Moment hierarchy for the spin-1/2 Heisenberg model on a six-coordinated tetragonal net, J = (0.3, 1)

Spins 1/2 sit on an infinite six-coordinated tetragonal net. Its 3D cell has four sites (A1 to A4), and A4(1,0,0) is A4 shifted by (1,0,0) cells. Each cell's twelve bonds form two symmetry classes:
class 1, J₁ = 0.3: A1–A4, A1–A4(1,0,0), A2–A3, A2–A3(0,−1,0) (making chains)
class 2, J₂ = 1: A1–A2, A1–A2(0,1,0), A1–A2(0,0,1), A1–A2(1,0,1), A3–A4, A3–A4(1,0,0), A3–A4(0,0,−1), A3–A4(0,1,−1) (making separate nets)
H = Σ J Sᵢ·Sⱼ counts each bond once, with ħ = 1. Bound the ground-state energy per site, e.

Bounds and proved ranges are rounded outwards (lower ends down, upper ends up), and a tiny safety margin can shift even round values. Gaps and percentages come from the printed numbers.

Let c₁, c₂ be the means of ⟨S·S⟩ over each class. Then e = 0.3 c₁ + 2c₂. Squares give a first bound. Their four-spin terms cancel by S×S = iS, and an unbonded pair is given its extreme S·S.
Let S be A1's spin, and L₁ the sum over A4, A4(1,0,0) and L₂ the sum over A2, A2(0,1,0), A2(0,0,1), A2(1,0,1). For U = −3.2 S − 0.1 L₁ − 0.5 L₂ + iS×(0.3 L₁ + L₂) and V = 1.6 + S·(0.3 L₁ + L₂),
  0 ≤ U†·U + V² = 10.24 + 3.37 S·L₁ + 10.8 S·L₂ + 0.0775 L₁² + 0.55 L₁·L₂ + L₂².
On average S·L₁ = 2c₁, S·L₂ = 4c₂, L₁² ≤ 2, L₁·L₂ ≤ 2 and L₂² ≤ 6, so 6.74 c₁ + 43.2 c₂ ≥ −17.495.
Multiplying by 0.0463 gives e ≥ −0.81002 + R, with the remainder R = −0.01207 c₁ − 0.00016 c₂ (rounded away from zero). Since c₁ ≤ 1/4 and c₂ ≤ 1/4, R ≥ −0.00306. So e ≥ −0.8131.

Any state bounds e from above. These repeat a unit along the given cell vectors, perhaps with commuting or disjoint gates on top, so that interval arithmetic can evaluate them on the infinite lattice.
optimized unit | repeated by | e ≤
four unentangled spins | (1,0,0) (0,1,0) (0,0,1) | −0.575 + 10⁻⁶
four spins with 12 commuting gates exp(−iθSᶻSᶻ), one a bond, in local axes | (1,0,0) (0,1,0) (0,0,1) | −0.7012
two 12-site clusters | (2,0,0) (1,−1,2) (0,1,1) | −0.6533
two 12-site clusters joined by six 4-site gates | (2,−1,1) (1,1,−1) (0,1,1) | −0.6994

The matrix ⟨P†Q⟩ over any list of operators is positive semidefinite in every state. A ground state averaged over symmetries keeps its energy, so entries can be equated under translations and 16 point operations, and many vanish or coincide by spin symmetries and time reversal. Optimizing over the remaining entries, or moments, is a semidefinite program, whose dual certificate is verified in interval arithmetic. The list is centred on A1, with 1 included, and reach is the sum of an operator's sites' distances from the centre, in bonds. For example, with A1, A4, A2 as sites 0 to 2, the matrix's real part, summed over components, includes
P \ Q | S₀ | S₁ | S₂ | iS₀×S₁ | iS₀×S₂
S₀ | 3/4 | c₁ | c₂ | −c₁ | −c₂
S₁ | c₁ | 3/4 | ⟨S₁·S₂⟩ | c₁ | 0
S₂ | c₂ | ⟨S₁·S₂⟩ | 3/4 | 0 | c₂
iS₀×S₁ | −c₁ | c₁ | 0 | 3/8 − (1/2)c₁ | (1/2)⟨S₁·S₂⟩
iS₀×S₂ | −c₂ | 0 | c₂ | (1/2)⟨S₁·S₂⟩ | 3/8 − (1/2)c₂

rung | operators added (how many) | moments | e ≥ | relative gap to −0.7012 | uncertified c₁, c₂ | seconds
1 | Sᵢ to reach 1 (7) | 8 | −1.7251 | 146% | −0.75, −0.75 | <0.1
2 | Sᵢ to reach 3 (72) | 95 | −1.7251 | 146% | −0.75, −0.75 | <0.1
3 | Sᵢ·Sⱼ on bonds to reach 3 (36) | 180 | −1.1023 | 57% | −0.42, −0.49 | 0.1
4 | Sᵢ×Sⱼ on bonds to reach 3 (36) | 346 | −0.7572 | 8.0% | −0.23, −0.34 | 0.2
5 | rank-2 SᵢSⱼ on bonds to reach 3 (36) | 346 | −0.7572 | 8.0% | −0.23, −0.34 | 0.3
6 | products of spins two steps apart to reach 2 (108) | 1007 | −0.7403 | 5.6% | −0.22, −0.34 | 1
7 | three-spin products to reach 2 (60) | 1218 | −0.7390 | 5.4% | −0.22, −0.34 | 2
8 | Sᵢ×Sⱼ on bonds to reach 5 (132); three-spin products to reach 4 (228) | 4302 | −0.7338 | 4.6% | −0.22, −0.33 | 43
Rank 2 is the symmetric traceless part of the tensor product, and pairs two steps apart get all three products. Three-spin products live on connected triples, as Sᵢ(Sⱼ·Sₖ) and Sᵢ·(Sⱼ×Sₖ). The levels of a three-arm star require 2c₁ + c₂ ≥ −1.25, but rungs 1, 2 and 3 have −2.25, −2.25 and −1.33. Rung 4 has −0.80.

Starting from rung 7's −0.7390, each group of operators is either dropped or extended by one shell, and the extensions' gains were used to choose rung 8:
operators | e ≥ if dropped | next reach (how many) | moments | e ≥ if extended
Sᵢ | −0.7626 | 4 (151) | 2292 | −0.7375
Sᵢ·Sⱼ on bonds | −0.7399 | 5 (132) | 1912 | −0.7390
Sᵢ×Sⱼ on bonds | −0.7541 | 5 (132) | 2590 | −0.7369
rank-2 SᵢSⱼ on bonds | −0.7391 | not run | – | –
products of spins two steps apart | −0.7543 | not run | – | –
three-spin products | −0.7403 | 3 (180) | 1795 | −0.7376
Dropping Sᵢ costs most, 0.0236 or 62% of that rung's gap. Of the extensions that were run, that of Sᵢ×Sⱼ on bonds gains most, 0.0021 or 5.6% of that rung's gap. Adding Sᵢ·Sⱼ on bonds gained 0.6228 at first, but only 0.0009 of that is lost by dropping them now.

Rung 8 raises the −0.8131 worked out above to −0.7338, with a separate certificate that isn't printed. So −0.7338 ≤ e ≤ −0.7012, which is 0.1262 to 0.1588 below the unentangled state's −0.575. Quantum Monte Carlo on 864 sites at temperature 1/40 gives an uncertified −0.7137 ± 0.0001, 62% of the way from the lower bound to the upper. Minimizing and maximizing a mean under rung 7 and e ≤ −0.7012 bounds it too.
symmetry-averaged mean | rung 8, uncertified | best trial state | proved range
c₁ | −0.219 | −0.225 | −0.327 to −0.037
c₂ | −0.334 | −0.317 | −0.346 to −0.301
S·S on A1–A3 (2 steps) | 0.199 | not run | ≥ −0.003
S·S on A1–A3(0,0,1) (2 steps) | 0.191 | not run | 0.006 to 0.243
S·S on A1–A4(0,0,−1) (3 steps) | −0.195 | not run | −0.316 to 0.066
S·S on A1–A4(1,0,1) (3 steps) | −0.194 | not run | −0.319 to 0.071
S·S on A1–A3(1,−1,2) (4 steps) | 0.198 | not run | not run

At other values of the spin S, rung 7 and a state with commuting gates, its repeating unit and angles chosen afresh for each row, give these bounds, beside the rung's uncertified means, all divided by S²:
S | e/S² ≥ | e/S² ≤ | relative gap | c₁ | c₂ | S·S on A1–A3
1 | −2.6074 | −2.5397 | 2.7% | −0.96 | −1.16 | 0.91
3/2 | −2.5005 | −2.4570 | 1.8% | −0.98 | −1.10 | 0.94
2 | −2.4488 | −2.4167 | 1.3% | −0.98 | −1.08 | 0.96
5/2 | −2.4183 | −2.3928 | 1.1% | −0.99 | −1.06 | 0.97
3 | −2.3982 | −2.3771 | 0.89% | −0.99 | −1.05 | 0.97